Building Bazley's bound for ¹Σ⁺, ³Σ⁺ and ³Π in Li₃He⁹⁺ (line with spacings R, 2R/3 and R, R = 1 bohr)

Two electrons move in the continuum around fixed nuclei: Li(1), Li(2), He and Li(3) lie on a line in that order, with spacings R, 2R/3 and R, where R = 1. In atomic units Ĥ = h₁ + h₂ + 1/r₁₂, with h = −∇²/2 − 3/r_Li(1) − 3/r_Li(2) − 2/r_He − 3/r_Li(3). Energies omit the nuclear repulsion, 6/0.667 + 6/1 + 9/1 + 6/1.667 + 9/1.667 + 9/2.667 ≈ 36.37. The point group is C∞v, of whose rotations about the z axis only multiples of 45° are used to sort the states. In each of the sectors ¹Σ⁺ (totally symmetric), ³Σ⁺ and ³Π (transforming like x), the levels are E₀ ≤ E₁ ≤ …, with each multiplet counted once. Which configurations carry the lower bound on E₀?

Bounds are rounded outwards (lower ones down, upper ones up). Gaps and percentages come from the printed numbers.

The states of h below −2.92 are counted by the eigenvalues above 1 of its Birman–Schwinger kernel. Expanding that in 2024 Sturmians, with a bound on the rest, shows that eigenvalue number 27 is at most 0.973, so there are only 26: 10×σ + 5×π + 2×δ + φ. Gaussian orbitals |i⟩ approximate those, and 3×π + 3×σ more, marked °, allow for correlation. Bounds on their residuals prove h ≥ Σ eᵢ|i⟩⟨i| − 2.92(1 − P), where P projects on all 35. These are the main ones used below, with their radius about the centre of charge, their mean inverse distance from each kind of centre (which shows where they sit) and their e:

orbital | √⟨r²⟩ | ⟨1/r_Li(1)⟩ | ⟨1/r_Li(2)⟩ | ⟨1/r_He⟩ | ⟨1/r_Li(3)⟩ | e
1σ | 0.614 | 1.00 | 2.90 | 1.78 | 0.68 | −12.504
2σ | 1.18 | 1.50 | 1.05 | 1.36 | 1.42 | −10.118
3σ | 1.33 | 1.74 | 1.07 | 0.92 | 1.68 | −9.345
4σ | 1.14 | 1.02 | 1.50 | 1.75 | 1.45 | −7.393
1π | 1.1 | 0.76 | 1.19 | 1.09 | 0.64 | −6.804
5σ | 1.4 | 0.74 | 0.98 | 0.92 | 0.57 | −5.525
2π | 1.5 | 0.75 | 0.80 | 0.84 | 0.78 | −5.400
6σ | 2.0 | 0.80 | 0.64 | 0.61 | 0.62 | −4.440
7σ | 2.0 | 0.70 | 0.73 | 0.70 | 0.76 | −4.321
3π | 1.8 | 0.69 | 0.75 | 0.73 | 0.67 | −4.293
4π | 2.0 | 0.54 | 0.62 | 0.60 | 0.53 | −3.730
6π° | 1.6 | 0.85 | 1.22 | 1.04 | 0.62 | −2.378
7π° | 1.7 | 1.08 | 1.20 | 0.73 | 0.47 | −1.849

Without repulsion a configuration has its bare energy, the sum of its e. A state with an electron outside P is only known to lie above −12.504 − 2.92 = −15.424, a ceiling on every bound from these orbitals. Bazley's projection restores part of the repulsion: by Cauchy–Schwarz, 1/r₁₂ is at least the operator that is (Q r₁₂ Q)⁻¹ on a set Q of configurations and 0 elsewhere, so that replacement lowers every level. A bound is set either by an eigenvalue of the matrix inside Q or by something left outside. Q starts from the lowest configuration. Each later step adds the lowest one outside if that holds the bound down, and otherwise the one that gains most at that step. The first few give a certificate: with their bare energies D on a diagonal and a rounded matrix M ≥ Q r₁₂ Q, completing squares in D + M⁻¹ − x leaves as many negative ones as there are eigenvalues below x. That is done with the exact M⁻¹ and shown rounded, without terms under 0.0005, and rounding M and x can leave it a little below the table's row for the same configurations. The conclusions use each table's last row, and not these short certificates.

¹Σ⁺ has 13·14/2 (σ⊗σ) + 8·9/2 (π⊗π) + 2·3/2 (δ⊗δ) + 1·2/2 (φ⊗φ) = 131 configurations. From above, 256 correlated Gaussians give −23.2813, which leaves 1.7267 to recover from bare (1σ)².

added to Q | its bare energy | bound set by | E₀ ≥ | recovered
(1σ)² | −12.504 − 12.504 = −25.008 | Q's matrix | −23.645 | 78.9%
1σ 3σ | −12.504 − 9.345 = −21.849 | Q's matrix | −23.596 | 81.8%
1σ 5σ | −12.504 − 5.525 = −18.029 | Q's matrix | −23.575 | 83.0%
1σ 4σ | −12.504 − 7.393 = −19.897 | Q's matrix | −23.557 | 84.0%
2σ 4σ | −10.118 − 7.393 = −17.511 | Q's matrix | −23.548 | 84.6%
(2σ)² | −10.118 − 10.118 = −20.236 | Q's matrix | −23.535 | 85.3%
(4σ)² | −7.393 − 7.393 = −14.786 | Q's matrix | −23.527 | 85.8%
all 131 |  | Q's matrix | −23.413 | 92.4%

For the first three, with x = −23.577:

rows of M | rows of M⁻¹, to four decimals | diagonal of D + M⁻¹ − x
0.734  −0.219  −0.126 | 1.4580  0.2424  0.1357 | 0.0270
−0.219  1.334  −0.030 | 0.2424  0.7903  0.0386 | 2.5183
−0.126  −0.030  1.407 | 0.1357  0.0386  0.7237 | 6.2717

The quadratic form is about 6.272(v₃ + 0.022v₁ + 0.006v₂)² + 2.518(v₂ + 0.096v₁)² + 0.0009v₁². Outside Q nothing is below 1σ 2σ at −22.622, so E₀ ≥ −23.577, against the table's −23.575.

³Σ⁺ has 13·12/2 (σ⊗σ) + 8·7/2 (π⊗π) + 2·1/2 (δ⊗δ) = 107 configurations. From above, 256 correlated Gaussians give −21.7857, which leaves 0.8363 to recover from bare 1σ 2σ.

added to Q | its bare energy | bound set by | E₀ ≥ | recovered
1σ 2σ | −12.504 − 10.118 = −22.622 | Q's matrix | −21.888 | 87.8%
2σ 3σ | −10.118 − 9.345 = −19.463 | Q's matrix | −21.862 | 90.9%
1σ 4σ | −12.504 − 7.393 = −19.897 | 1σ 3σ | −21.849 | 92.4%
1σ 3σ | −12.504 − 9.345 = −21.849 | Q's matrix | −21.848 | 92.6%
3σ 4σ | −9.345 − 7.393 = −16.738 | Q's matrix | −21.833 | 94.3%
1σ 6σ | −12.504 − 4.440 = −16.944 | Q's matrix | −21.831 | 94.6%
4σ 7σ | −7.393 − 4.321 = −11.714 | Q's matrix | −21.829 | 94.8%
all 107 |  | Q's matrix | −21.814 | 96.6%

For the first three, with x = −21.849:

rows of M | rows of M⁻¹, to four decimals | diagonal of D + M⁻¹ − x
1.363  −0.346  −0.227 | 0.7854  0.1176  0.1315 | 0.0124
−0.346  2.159  0.136 | 0.1176  0.4840  −0.0317 | 2.8700
−0.227  0.136  1.234 | 0.1315  −0.0317  0.8381 | 2.7901

The quadratic form is about 2.870(v₂ + 0.041v₁ − 0.011v₃)² + 2.790(v₃ + 0.048v₁)² + 0.0013v₁². Outside Q nothing is below 1σ 3σ at −21.849, so E₀ ≥ −21.849.

³Π has 13·8 (σ⊗π) + 8·2 (π⊗δ) + 2·1 (δ⊗φ) = 122 configurations. From above, 256 correlated Gaussians give −18.3399, which leaves 0.9681 to recover from bare 1σ 1π.

added to Q | its bare energy | bound set by | E₀ ≥ | recovered
1σ 1π | −12.504 − 6.804 = −19.308 | Q's matrix | −18.465 | 87.1%
1σ 3π | −12.504 − 4.293 = −16.797 | Q's matrix | −18.448 | 88.8%
1π 5σ | −6.804 − 5.525 = −12.329 | Q's matrix | −18.438 | 89.9%
1σ 6π° | −12.504 − 2.378 = −14.882 | Q's matrix | −18.431 | 90.6%
1σ 4π | −12.504 − 3.730 = −16.234 | Q's matrix | −18.424 | 91.3%
2σ 2π | −10.118 − 5.400 = −15.518 | Q's matrix | −18.417 | 92.0%
1σ 7π° | −12.504 − 1.849 = −14.353 | Q's matrix | −18.413 | 92.4%
all 122 |  | Q's matrix | −18.375 | 96.4%

For the first three, with x = −18.44:

rows of M | rows of M⁻¹, to four decimals | diagonal of D + M⁻¹ − x
1.186  −0.236  −0.158 | 0.8763  0.1159  0.0758 | 0.0083
−0.236  1.776  0.012 | 0.1159  0.5784  0.0063 | 2.2214
−0.158  0.012  1.808 | 0.0758  0.0063  0.5597 | 6.6707

The quadratic form is about 6.671(v₃ + 0.011v₁ + 0.001v₂)² + 2.221(v₂ + 0.052v₁)² + 0.0014v₁². Outside Q nothing is below 1σ 2π at −17.904, so E₀ ≥ −18.44, against the table's −18.438.

Taking out of the full Q every configuration with an orbital of one symmetry lowers the bounds by:

orbitals | ¹Σ⁺ | ³Σ⁺ | ³Π
σ | 1.595 (to bare (1σ)²) | 0.808 (to bare 1σ 2σ) | 0.933 (to bare 1σ 1π)
π | 0.038 | 0.004 | 0.933 (to bare 1σ 1π)
δ | under 0.001 | under 0.001 | 0.005
φ | under 0.001 | unused | under 0.001

The full bounds took 42 s. In the vector that attains each (uncertified), the slack comes from the projected repulsion and from replacing h by e. Those two parts reach from the unrounded bound up to that vector's own true energy, and so need not add up to the gap to the Gaussians' upper bound. That gap is also given relative to the ionization energy (the ion's ground energy, from a separate trial function, less this level's upper bound: −12.490 + 23.281 = 10.791 for ¹Σ⁺, −12.490 + 21.785 = 9.295 for ³Σ⁺, −12.490 + 18.339 = 5.849 for ³Π).

sector | leading weights | true − projected repulsion | ⟨h₁ + h₂⟩ − bare | gap
¹Σ⁺ | (1σ)² 0.978, 1σ 3σ 0.015, (2σ)² 0.0016 | 1.6270 − 1.5046 = 0.1224 | 0.0265 | 0.1317 (1.2%)
³Σ⁺ | 1σ 2σ 0.984, 1σ 3σ 0.0089, 1σ 4σ 0.0031 | 0.7907 − 0.7792 = 0.0115 | 0.0174 | 0.0283 (0.30%)
³Π | 1σ 1π 0.990, 1σ 3π 0.0041 | 0.9264 − 0.9049 = 0.0215 | 0.0159 | 0.0351 (0.60%)